The magnetization curve of the spin-(1, ½) Heisenberg chain with single-ion anisotropy

Each cell n ∈ ℤ has spins aₙ and bₙ of lengths 1 and ½ (ħ = 1), and

H = H₀ − h Sᶻ_total, with H₀ = Σₙ [aₙ·bₙ + bₙ·aₙ₊₁ + 2 (aᶻₙ)²].

Bound M, the ground state's Sᶻ per cell, for h ≥ 0.

Bounds on energies, M and h are rounded outwards (lower ones down, upper ones up). Widths come from the printed bounds.

Let e(h) be the ground-state energy per cell. At h = 2.4, the translates of

K = 0.4 a₁·b₁ + 0.6 a₂·b₂ + 0.6 b₁·a₂ + 0.4 b₂·a₃ + 0.26 (aᶻ₁)² + 1.48 (aᶻ₂)² + 0.26 (aᶻ₃)² − 0.44 aᶻ₁ − 1.52 aᶻ₂ − 0.44 aᶻ₃ − 1.2 bᶻ₁ − 1.2 bᶻ₂

add up to H. The lowest sectors of K begin at −1.155 for total Sᶻ = 0 (26 states), −1.6338 for 1 (22), −1.6342 for 2 (13) and −1.512 for 3 (5). So e(2.4) ≥ −1.635.

Below, L ≤ e comes in the same way from clusters of up to nine spins, with optimized weights. These are separate certificates, which are not printed, and L(2.4) = −1.6225 improves on the bound from K. A matrix-product state with ⟨H₀⟩ ≤ ε and magnetization m (both rounded safely) gives e ≤ U = ε − hm, rounded up. Reversing all spins shows that M ≥ 0 for h > 0. A ground state at h is a trial state at h′, so (h′ − h)M ≤ U(h) − L(h′), and the best h′ on each side gives the last column. A cluster certificate proves M = 1.5 for h > 4.001.

h | ε | m | U | L | proved M
0 | −0.7314 | 0 | −0.7314 | −0.75 | within ±0.12
0.4 | −0.7026 | 0.1431 | −0.7598 | −0.779 | 0.02 to 0.27
0.8 | −0.6046 | 0.3043 | −0.848 | −0.866 | 0.17 to 0.45
1.2 | −0.4195 | 0.5 | −1.0195 | −1.0246 | 0.38 to 0.51
1.6 | −0.4195 | 0.5 | −1.2195 | −1.222 | 0.487 to 0.504
2 | −0.4195 | 0.5 | −1.4195 | −1.4211 | 0.493 to 0.508
2.4 | −0.4195 | 0.5 | −1.6195 | −1.6225 | 0.496 to 0.582
2.8 | 0.0463 | 0.6729 | −1.8378 | −1.852 | 0.53 to 0.81
3.2 | 0.591 | 0.855 | −2.145 | −2.161 | 0.73 to 0.98
3.6 | 1.2343 | 1.0437 | −2.523 | −2.535 | 0.90 to 1.20
4 | 3.00001 | 1.5 | −2.99999 | −3.00001 | 1.16 to 1.5
4.4 | 3 | 1.5 | −3.6 | −3.6 | 1.5

The trial energy −0.4195 − 0.5h exceeds L(1.2) by at most 0.0051 and L(2.4) by at most 0.003, so 0.5 − 0.0051/(h − 1.2) ≤ M ≤ 0.5 + 0.003/(2.4 − h) in between. For 1.5 ≤ h ≤ 2.1, this keeps M within 0.483 to 0.510, where 1/2 is 1/3 of saturation. The trial state at h = 1.2 has, averaged over n, ⟨aᶻₙ⟩ = 0.154, ⟨bᶻₙ⟩ = 0.345, ⟨aₙ·bₙ⟩ = −0.372, ⟨bₙ·aₙ₊₁⟩ = −0.372 and ⟨(aᶻₙ)²⟩ = 0.162.

At h = 2, the rows 1.6 and 2.4 give (−1.222 + 1.4195)/0.4 ≤ M ≤ (−1.4195 + 1.6225)/0.4. That interval depends on the cluster (a run of sites in the order a₁, b₁, a₂, …) as follows. The row a₁…a₃ beats the −1.635 of K on the same cluster, because K has simple weights in place of the optimal ones.

best of up to three clusters of each length, by the sum of both L | L(1.6) | L(2.4) | M(2) | width, as a part of saturation | time
a₁b₁a₂ | −1.39 | −1.70001 | 0.07 to 0.71 | 43% | 0.04 s
a₁…b₂ | −1.281 | −1.681 | 0.34 to 0.66 | 21% | 0.08 s
a₁…a₃ | −1.243 | −1.634 | 0.441 to 0.537 | 6.4% | 0.09 s
a₁…b₃ | −1.234 | −1.634 | 0.463 to 0.537 | 4.9% | 0.2 s
a₁…a₄ | −1.226 | −1.6251 | 0.483 to 0.514 | 2.1% | 0.7 s
a₁…b₄ | −1.2243 | −1.6251 | 0.488 to 0.514 | 1.7% | 3 s
first table (up to 9 spins) | −1.222 | −1.6225 | 0.493 to 0.508 | 1.0% | 4 s

The rounded table can't prove an exactly flat plateau, but it limits how wide one can be. A state of magnetization M has ⟨H₀⟩ ≥ L + hM for every row of the first table. To be a ground state it must lie at or below every trial energy, which is possible only between the fields listed here for chosen values of M.

M | ⟨H₀⟩ ≥ | lowest h | highest h
0 | −0.75 | 0 | (−0.7026 + 0.75)/0.1431 ≤ 0.34
1/2 | −0.4211 | (−0.4211 + 0.6046)/(0.5 − 0.3043) ≥ 0.93 | (0.0463 + 0.4211)/(0.6729 − 0.5) ≤ 2.71
1 | 1.065 | (1.065 − 0.591)/(1 − 0.855) ≥ 3.26 | (3 − 1.065)/(1.5 − 1) ≤ 3.87